Lowest level of a polyomino of 16 squares with free, repulsive and attractive walls

A · · · ·
B C D E F
G H I J K
L M N O P

In the union of these 16 unit squares, a particle has the energy ∫|∇ψ|² + ∮αψ², so that ∂ψ/∂n + αψ = 0 on the boundary. Here α = −1 along the left of ABGL; α = 1 along the bottom of LMNOP; and α = 0 (free, or Neumann) on every other wall. Bound the lowest eigenvalue λ, in the continuum, and decide its sign. Also bound s = ∫ψ² over the wall with α = −1, for the normalized ground state.

Bounds are rounded outwards (lower ones down, upper ones up). Gaps and the bounds on s come from the printed numbers.

A constant ψ gives λ ≤ (1×5 − 1×4)/16 = 1/16. Along a straight run of squares, the energy per unit probability is at least the lowest level of an interval with the same length and end coefficients.

direction | runs | length | α at the ends | level ≥
along x | A | 1 | −1, 0 | −1.440
along x | BCDEF, GHIJK, LMNOP | 5 | −1, 0 | −1.001
along y | ABGL | 4 | 0, 1 | 0.099
along y | CHM, DIN, EJO, FKP | 3 | 0, 1 | 0.157

No square's two runs are cheaper than A's, so slicing gives λ ≥ −1.341.

From above, try a piecewise bilinear ψ with these corner values:

20 11  ·  ·  ·  ·
18  8  2  1  0  0
14  5  2  1  0  0
 9  3  1  0  0  0
 4  2  1  0  0  0

Summed over A to P, ∫|∇ψ|² = (580 + 616 + 144 + 6 + 6 + 0 + 420 + 52 + 12 + 4 + 0 + 166 + 16 + 6 + 0 + 0)/6 = 338 and ∫ψ² = (7600 + 4864 + 720 + 84 + 12 + 0 + 2370 + 298 + 42 + 4 + 0 + 808 + 118 + 12 + 0 + 0)/36 = 1411/3. The integral of ψ² is 2392/3 where α = −1 and 12 where α = 1. So λ ≤ −1342/1411 ≤ −0.9510.

Hersch's method gives each shared edge its own number p, and adds p∫ψ² over that edge to the energy on one side and −p∫ψ² on the other, which changes nothing in total. Each square then separates into intervals with these Robin coefficients at their ends (α at walls), and λ is at least the lowest square's level. The table gives each interval's two coefficients and its ground state, with rounded constants and coordinates measured within the square, and adds up the exact levels, each rounded down.

square | x ends: ground state | y ends: ground state | level ≥
A | (−1, 0): cosh(1.20(1−x)) | (0.4, 0): cos(0.593(1−y)) | −1.440 + 0.351 = −1.089
B | (−1, 1.19): sinh(0.971(1−x) + 1.1) | (0.42, −0.4): sinh(0.383y + 1.5) | −0.944 − 0.148 = −1.092
C | (−1.19, 1.14): cosh(1.20(1−x) + 1.9) | (0.4, 0): cos(0.593(1−y)) | −1.429 + 0.351 = −1.078
D | (−1.14, 1.1): cosh(1.14(1−x) + 2.0) | (0.25, 0): cos(0.480(1−y)) | −1.311 + 0.230 = −1.081
E | (−1.1, 0.91): cosh(1.12(1−x) + 1.1) | (0.21, 0): cos(0.443(1−y)) | −1.266 + 0.196 = −1.070
F | (−0.91, 0): cosh(1.12(1−x)) | (0.19, 0): cos(0.423(1−y)) | −1.265 + 0.178 = −1.087
G | (−1, 1.02): sinh(0.997(1−x) + 2.2) | (0.55, −0.42): sinh(0.311y + 0.64) | −0.994 − 0.097 = −1.091
H | (−1.02, 1.1): sinh(1.01(1−x) + 1.6) | (0.54, −0.4): sinh(0.269y + 0.55) | −1.017 − 0.073 = −1.090
I | (−1.1, 1.08): cosh(1.10(1−x) + 2.3) | (0.52, −0.25): cos(0.358y − 0.97) | −1.216 + 0.128 = −1.088
J | (−1.08, 0.89): cosh(1.11(1−x) + 1.1) | (0.46, −0.21): cos(0.376y − 0.89) | −1.223 + 0.141 = −1.082
K | (−0.89, 0): cosh(1.11(1−x)) | (0.43, −0.19): cos(0.383y − 0.84) | −1.228 + 0.146 = −1.082
L | (−1, 1.01): sinh(0.998(1−x) + 2.6) | (1, −0.55): sinh(0.295y + 0.30) | −0.997 − 0.088 = −1.085
M | (−1.01, 1.03): sinh(1.01(1−x) + 2.2) | (1, −0.54): sinh(0.263y + 0.27) | −1.014 − 0.070 = −1.084
N | (−1.03, 1.05): sinh(1.03(1−x) + 2.3) | (1, −0.52): sinh(0.186y + 0.19) | −1.055 − 0.035 = −1.090
O | (−1.05, 0.87): cosh(1.08(1−x) + 1.1) | (1, −0.46): sin(0.260y + 0.25) | −1.159 + 0.067 = −1.092
P | (−0.87, 0): cosh(1.09(1−x)) | (1, −0.43): sin(0.343y + 0.33) | −1.191 + 0.117 = −1.074

Hence λ ≥ −1.092, set by B and O. Subdividing tightens this. Each row below uses the optimal p on its grid for the lower bound, and Rayleigh–Ritz with piecewise biquadratic functions for the upper one. The best trial state's kinetic energy is 0.936. Graded parts grow as 1:3:5:… from both ends.

parts per side | numbers p | functions | lower | upper | gap/kinetic energy | time
1 | 23 | 83 | −1.089 | −1.072 | 1.8% | 6 ms
2 equal | 110 | 293 | −1.0820 | −1.0756 | 0.68% | 10 ms
4 graded | 476 | 1097 | −1.0784 | −1.0766 | 0.19% | 30 ms
8 graded | 1976 | 4241 | −1.07727 | −1.07680 | 0.050% | 0.1 s
16 graded | 8048 | 16673 | −1.07696 | −1.07683 | 0.014% | 0.8 s

The attraction pulls λ below zero, which the bilinear trial state is the first to prove.

If α = −1 is changed to β, the old ground state shows that the new level is at most −1.07683 + (β + 1)s.

β | lower | upper | hence
−1.5 | −2.3081 | −2.3078 | s ≤ 2.47
−1.1 | −1.2885 | −1.2882 | s ≤ 2.12
−0.9 | −0.88196 | −0.88175 | s ≥ 1.94
−0.5 | −0.25852 | −0.25838 | s ≥ 1.63

The best biquadratic trial state has s = 2.03.